Bazley's bounds for two electrons on a 3-sphere

Two electrons on the surface of a 3-sphere in ℝ⁴ have H = −½(∇₁² + ∇₂²) + V, with V = 1/r along the chord r, for unit radius. For a radius of 1 bohr the energy is E hartree. E is the lowest level of symmetry ³P°, whose states are functions of r times z₁ − z₂.

Bounds are rounded outwards (lower ones down, upper ones up). Gaps and other percentages come from the printed numbers.

Write the state as f(r) times the free state with orbital momenta 0 and 1. On f, H = 3/2 + K + V, and means ⟨…⟩ have the weight r⁴(4 − r²)^(1/2) on [0, 2]. Here Krᵏ = ¼k(k + 6) rᵏ − k(k + 3) rᵏ⁻², so Kr² = −10 + 4r² and Kr⁴ = −28r² + 10r⁴. ⟨Krᵏ⟩ = 0 and ⟨r⟩ = μ = (512/105)/π ≈ 1.552140 give ⟨r⁻¹⟩ = (7/16)μ, ⟨r²⟩ = 5/2, ⟨r³⟩ = (8/3)μ, ⟨r⁴⟩ = 7, ⟨r⁵⟩ = (256/33)μ, ⟨r⁶⟩ = 21, ⟨r⁷⟩ = (10240/429)μ, ⟨r⁸⟩ = 66 and ⟨r⁹⟩ = (32768/429)μ.

K has eigenfunctions f₀ = 1, f₁ = 1 − (2/5)r² and f₂ = 1 − r² + (3/14)r⁴, at 0, 4 and 10, and ⟨f₁²⟩ = ⟨1 − (4/5)r² + (4/25)r⁴⟩ = 1 − 2 + 28/25 = 3/25 and ⟨f₂²⟩ = ⟨1 − 2r² + (10/7)r⁴ − (3/7)r⁶ + (9/196)r⁸⟩ = 1 − 5 + 10 − 9 + 297/98 = 3/98. If P projects on the first n, Schwarz's inequality gives Bazley's V ≥ P(PV⁻¹P)⁻¹P. K plus this smaller operator is an n × n matrix with all other levels untouched, so its levels are lower bounds. V⁻¹ = r needs
⟨f₀|r|f₀⟩ = ⟨r⟩ = μ
⟨f₀|r|f₁⟩ = ⟨r − (2/5)r³⟩ = μ − (16/15)μ = −(1/15)μ
⟨f₁|r|f₁⟩ = ⟨r − (4/5)r³ + (4/25)r⁵⟩ = μ − (32/15)μ + (1024/825)μ = (89/825)μ
⟨f₀|r|f₂⟩ = ⟨r − r³ + (3/14)r⁵⟩ = μ − (8/3)μ + (128/77)μ = −(1/231)μ
⟨f₁|r|f₂⟩ = ⟨r − (7/5)r³ + (43/70)r⁵ − (3/35)r⁷⟩ = μ − (56/15)μ + (5504/1155)μ − (2048/1001)μ = −(19/1365)μ
⟨f₂|r|f₂⟩ = ⟨r − 2r³ + (10/7)r⁵ − (3/7)r⁷ + (9/196)r⁹⟩ = μ − (16/3)μ + (2560/231)μ − (10240/1001)μ + (24576/7007)μ = (557/21021)μ.
Normalized, V⁻¹ ≈ [[1.552, −0.2987, −0.03840], [−0.2987, 1.395, −0.3565], [−0.03840, −0.3565, 1.343]], which is inverted before rounding.
n = 1 gives the level 1/(μ) ≈ 0.644 < 4, so E − 3/2 ≥ 0.644.
For n = 2, inverting and adding K gives [[0.672, 0.144], [0.144, 4.747]], with lowest eigenvalue 2.7095 − √(2.0375² + 0.144²) ≈ 0.667 < 10, so E − 3/2 ≥ 0.666.
For n = 3, inverting and adding K gives [[0.677, 0.161, 0.062], [0.161, 4.807, 0.219], [0.062, 0.219, 10.804]], with lowest eigenvalue 0.670 < 18, so E − 3/2 ≥ 0.670.

From above, ⟨1/r − (2/5)r⟩ = (7/16)μ − (2/5)μ = (3/80)μ and ⟨1/r − (4/5)r + (4/25)r³⟩ = (7/16)μ − (4/5)μ + (32/75)μ = (77/1200)μ give the Ritz matrix [[0.679, 0.168], [0.168, 4.830]], with lowest eigenvalue 2.7545 − √(2.0755² + 0.168²) ≈ 0.672. Here are the bounds on E − 3/2, with gaps relative to V's shift of this level, about 0.672.
n | lower | upper | gap
1 | 0.644 | 0.680 | 5.4%
2 | 0.6668 | 0.6723 | 0.82%
4 | 0.67109 | 0.67174 | 0.097%
8 | 0.671643 | 0.671705 | 0.0092%
16 | 0.6716984 | 0.6717033 | 0.00073%
32 | 0.67170286 | 0.67170321 | 5.2×10⁻⁵%
The last step divides the gap by 0.00073/(5.2×10⁻⁵) ≈ 14 ≈ 2^3.8, and 99% of the rest is the lower bound's, measured from the middle of the final enclosure. Even functions miss the cusp f′(0)/f(0) = 1/4. Inner projections and Rayleigh–Ritz on 6 powers of r, odd ones included (20 ms), give 0.67170320722 ≤ E − 3/2 ≤ 0.67170320735. Altogether 2.17170320722 ≤ E ≤ 2.17170320735.